Density-matrix conditions for a seven-site cluster with nine bonds in the Hubbard model

The seven sites have one orbital each, and the nine bonds are 1–2–3–4–5, 6–7, 1–3, 2–5, 4–6 and 4–7. The Hamiltonian is H = −t Σ hᵢⱼ + U Σ nᵢ↑nᵢ↓, where hᵢⱼ = Σσ (c†ᵢσ cⱼσ + h.c.) hops along a bond. Here t = 1 and U = 6, so energies are in units of t.

We bound E₀, the lowest energy of this finite lattice model with five electrons and any spin, by minimizing ⟨H⟩ under conditions that every two-electron density matrix obeys. The dual solutions are verified in interval arithmetic.

Bounds are rounded outwards (lower ones down, upper ones up). Gaps, gains and their percentages come from the printed numbers.

The one-electron levels are −2.718, −1.738, −0.373, 0.428, 1, 1.210 and 2.192, so five free electrons leave an open shell, with one in the orbital at −0.373. The best determinant found gives E₀ ≤ −5.141 and a Lanczos vector of spin 1/2 over 735 determinants gives E₀ ≤ −6.585, a correlation energy of 1.444.

Averaged over spin rotations and the symmetry (6↔7), the one- and two-electron density matrices have 437 distinct entries, which fix ⟨H⟩ and are tied by ⟨Σnᵢ⟩ = 5 and ⟨c†c(Σnᵢ − 5)⟩ = 0. Condition D asks for ⟨A†A⟩ ≥ 0 for every combination A of products cc, which gives blocks of 28 singlet and 21 triplet pairs. Alone, it lets all 10 electron pairs take the ground state of two electrons with the one-body terms divided by 4. That energy is at least −1.1887 for a singlet and −1.1141 for a triplet, so E₀ ≥ 10×(−1.1887) = −11.8870. This puts 4.15 electrons in one orbital.

Q does the same for c†c†, and G for c†c less a constant, with 49 charge and 49 spin operators. T1 and T2 ask for ⟨A†A + AA†⟩ ≥ 0 with A made of ccc or of c†cc, in which three-electron terms cancel; T2 has 343 spin-½ and 147 spin-3/2 operators. Symmetry splits the blocks further.

conditions | largest block | seconds | E₀ ≥ | gap/correlation energy
DQ | 22 | 0.2 | −7.937 | 94%
DG | 37 | 0.3 | −6.912 | 23%
DQG | 37 | 0.3 | −6.867 | 20%
DQG + T1 | 76 | 0.5 | −6.740 | 11%
DQG + T2 terms within a bond | 51 | 0.3 | −6.843 | 18%
DQG + T2 terms on any two sites | 99 | 0.5 | −6.780 | 14%
DQG + T1 + T2 | 234 | 4.9 | −6.643 | 4.0%
DQG at Sᶻ = ½, without the spin average | 73 | 2.7 | −6.729 | 10%

The optima found violate the missing conditions by these lowest eigenvalues, for A with a unit vector of coefficients over distinct products of spin orbitals.

optimum | Q (singlet, triplet) | G (charge, spin) | T1 (spin ½, 3/2) | T2 (spin ½, 3/2)
D | −1.4, −1.4 | −2.2, −6.2 | −1.4, −1.4 | −6.2, −6.2
DQ | imposed | −0.14, −0.27 | −0.088, −0.049 | −0.28, −0.30
DG | −0.042, ≥ 0 | imposed | −0.059, −0.017 | −0.085, −0.036
DQG | imposed | imposed | −0.034, −0.012 | −0.056, −0.035
DQG + T1 | imposed | imposed | imposed | −0.027, −0.025

A most violated T2 operator at the DQG optimum has 1%, 49% and 50% of its weight on one, two and three sites. Of the 0.224 that T1 and T2 gain together, T1 alone brings 57% and T2 within bonds 11%. Taking one block out of DQG lowers its unrounded bound by 1.223 for D's singlets, 0.350 for G's spin block, 0.045 for Q's singlets, 0.044 for G's charge block and 0.010 for D's triplets, and by under 0.001 for Q's triplets. Some of the uncertified optimal moments compare with the symmetry-averaged trial state's as follows.

moment | DQ | DQG | all five | trial state
⟨n₁⟩ | 0.707 | 0.717 | 0.708 | 0.705
⟨n₂⟩ | 0.708 | 0.686 | 0.676 | 0.670
⟨n₃⟩ | 0.687 | 0.696 | 0.694 | 0.694
⟨n₄⟩ | 0.725 | 0.700 | 0.687 | 0.678
⟨n₅⟩ | 0.766 | 0.815 | 0.855 | 0.872
⟨n₁↑n₁↓⟩ | 0.009 | 0.024 | 0.030 | 0.032
⟨n₂↑n₂↓⟩ | 0.011 | 0.030 | 0.035 | 0.037
⟨n₃↑n₃↓⟩ | 0.009 | 0.026 | 0.034 | 0.036
⟨n₄↑n₄↓⟩ | 0.014 | 0.036 | 0.041 | 0.042
⟨n₅↑n₅↓⟩ | 0.003 | 0.008 | 0.013 | 0.015
⟨h₁₂⟩ | 1.002 | 0.972 | 1.007 | 1.022
⟨h₁₃⟩ | 1.136 | 1.059 | 1.092 | 1.116
⟨h₂₃⟩ | 1.045 | 0.980 | 1.021 | 1.039
⟨h₂₅⟩ | 0.728 | 0.670 | 0.597 | 0.567
⟨h₃₄⟩ | 0.410 | 0.478 | 0.435 | 0.409
⟨S₁·S₂⟩ | −0.283 | −0.183 | −0.180 | −0.180
⟨S₁·S₃⟩ | −0.357 | −0.233 | −0.245 | −0.251
⟨S₂·S₃⟩ | −0.309 | −0.179 | −0.181 | −0.182
⟨S₂·S₅⟩ | −0.185 | −0.095 | −0.071 | −0.068
natural occupation 2 | 1.902 | 1.785 | 1.783 | 1.794
natural occupation 3 | 0.816 | 0.884 | 0.954 | 0.983
natural occupation 4 | 0.098 | 0.165 | 0.138 | 0.123

As U varies, the first three rungs give these lower bounds.

U | best determinant | trial spin | E₀ ≤ | DQ | DG | DQG | last gap/correlation energy
−4 | −12.771 | 1/2 | −13.796 | −41.492 | −14.906 | −14.884 | 106%
1 | −8.497 | 1/2 | −8.564 | −8.738 | −8.590 | −8.584 | 30%
2 | −7.727 | 1/2 | −7.982 | −8.438 | −8.060 | −8.045 | 25%
4 | −6.253 | 1/2 | −7.138 | −8.112 | −7.345 | −7.311 | 20%
8 | −4.549 | 1/2 | −6.207 | −7.828 | −6.640 | −6.583 | 23%
16 | −3.658 | 1/2 | −5.466 | −7.627 | −6.177 | −6.079 | 34%